Temple's bound with a proved gap for a 12-site piece of the triangular lattice in the Hubbard model

The sites, with one orbital each, lie on a triangular grid:

   1   2       3
 4   5   6   7
       8       9
        10  11  12

The 17 nearest-neighbour bonds are 1–2, 4–5–6–7, 10–11–12, 1–4, 1–5, 2–5, 2–6, 3–7, 5–8, 6–8, 7–9, 8–10, 9–11 and 9–12. The Hamiltonian is H = −t Σ hᵢⱼ + U Σ nᵢ↑nᵢ↓, where hᵢⱼ = Σσ (c†ᵢσ cⱼσ + h.c.) hops along a bond. Here t = −1 and U = 1, so energies are in units of |t|.

With six electrons and total spin 0, this finite lattice model has 15,730 multiplets, with energies E₀ ≤ E₁ ≤ …. We bound E₀ from both sides, using only products of the Hamiltonian with vectors.

Bounds are rounded outwards: lower ones (including Temple's ρ) down, and upper ones (the mean energies) up. Differences and percentages come from the printed numbers.

Temple's inequality says that a state with mean energy m and variance σ² gives E₀ ≥ m − σ²/(ρ − m), provided that m < ρ ≤ E₁. It follows from ⟨(H − E₀)(H − ρ)⟩ ≥ 0. A Ritz value for E₁ is an upper bound, so it can't serve as ρ. But the repulsion is positive, so no level Eⱼ falls as U grows, and at U = 0 all are known. The one-electron levels are −2.2365, −1.8368, −1.5593, −1.2855, −1, −0.6027, −0.1259, 0.3649, 1.2199, 1.3737, 2.3567 and 3.3315. Listing their occupations from the lowest up, the free singlets begin:

level | occupations | energy
E₀ | 222 | −11.2652
E₁ | 2211 | −10.9914
E₂ | 2202 | −10.7176
E₃ | 2121 | −10.7139
E₄ | 22101 | −10.7059
E₅ | 2112 | −10.4401
E₆ | 22011 | −10.4321
E₇ | 21201 | −10.4284
E₈ | 1221 | −10.3142

The free E₁ gives ρ = −10.992, but at U = 1 the best trial state has m = −10.545229, which is above it. So start from E₈ ≥ −10.315 and raise U in steps, with the start and the steps planned from the numerical low spectrum up to the final U. Eⱼ ≥ x means that at most j levels lie below x, so finding i of them in a window under x leaves at most j − i below the window, there and at all larger U. Residuals verify each value to 10⁻⁴ (0.5 s in all, without the planning).

U | known | eigenvalues found below that | conclusion
0.1 | E₈ ≥ −10.315 | −10.3402, −10.3434, −10.3626 | E₅ ≥ −10.363
0.35 | E₅ ≥ −10.363 | −10.3882, −10.3942, −10.4207 | E₂ ≥ −10.421
0.7 | E₂ ≥ −10.421 | −10.4485 | E₁ ≥ −10.449

So ρ = −10.449 is valid at U = 1, whereas such a chain from E₂ or E₅ is estimated to end near −10.74 or −10.52. The trial states are Lanczos vectors grown from the free ground singlet, which has Σ⟨nᵢ↑nᵢ↓⟩ = 0.0709 + 0.1154 + 0.0055 + 0.0444 + 0.1510 + 0.0965 + 0.0991 + 0.0755 + 0.0449 + 0.0692 + 0.0851 + 0.0029 = 0.8604, and so m ≈ −11.2652 + 1×0.8604. The tridiagonal matrix begins with −10.40, −4.78, −4.03, −2.05, 0.73 on its diagonal and 0.73, 2.78, 3.63, 4.94 beside it. Lehmann's bound is Temple's for the vector of the same Krylov space that makes it highest. Widths are shares of the 0.141 that m gains in all.

Lanczos steps | m ≥ E₀ | σ² | ρ − m | Temple | width | Lehmann | width
0 | −10.404 | 0.531 | −0.045 | no bound | – | no bound | –
1 | −10.49759 | 0.124 | 0.04859 | −13.05 | 1810% | −12.69 | 1555%
2 | −10.521 | 0.0604 | 0.072 | −11.36 | 595% | −11.07 | 389%
3 | −10.5315 | 0.0411 | 0.0825 | −11.03 | 354% | −10.78 | 176%
4 | −10.5372 | 0.0235 | 0.0882 | −10.81 | 193% | −10.67 | 94%
6 | −10.542 | 0.00933 | 0.093 | −10.643 | 72% | −10.584 | 30%
8 | −10.544 | 0.00295 | 0.095 | −10.576 | 23% | −10.558 | 9.9%
10 | −10.5448 | 0.00103 | 0.0958 | −10.556 | 7.9% | −10.5493 | 3.2%
12 | −10.5451 | 0.000391 | 0.0961 | −10.5492 | 2.9% | −10.5467 | 1.1%
15 | −10.54520 | 0.0000713 | 0.09620 | −10.54595 | 0.53% | −10.54551 | 0.22%
20 | −10.545229 | 0.000019 | 0.096229 | −10.54543 | 0.14% | −10.545276 | 0.033%

Taking E₀ ≈ −10.545229, after four steps the upper bound is off by 0.0080 and Temple's by 0.26. The inequality allows the admixed states to sit at ρ, 0.0962 above E₀, while their typical excitation energy σ²/(m − E₀) is 0.0235/0.0080 ≈ 2.9. The numerical E₁ ≈ −10.258 in place of ρ would narrow Temple's last bracket by a factor of 2.98. Temple's last bound is −10.54543, and Lehmann's best gives −10.545276 ≤ E₀ ≤ −10.545229. This singlet is nondegenerate, with the next at least 0.096229 higher.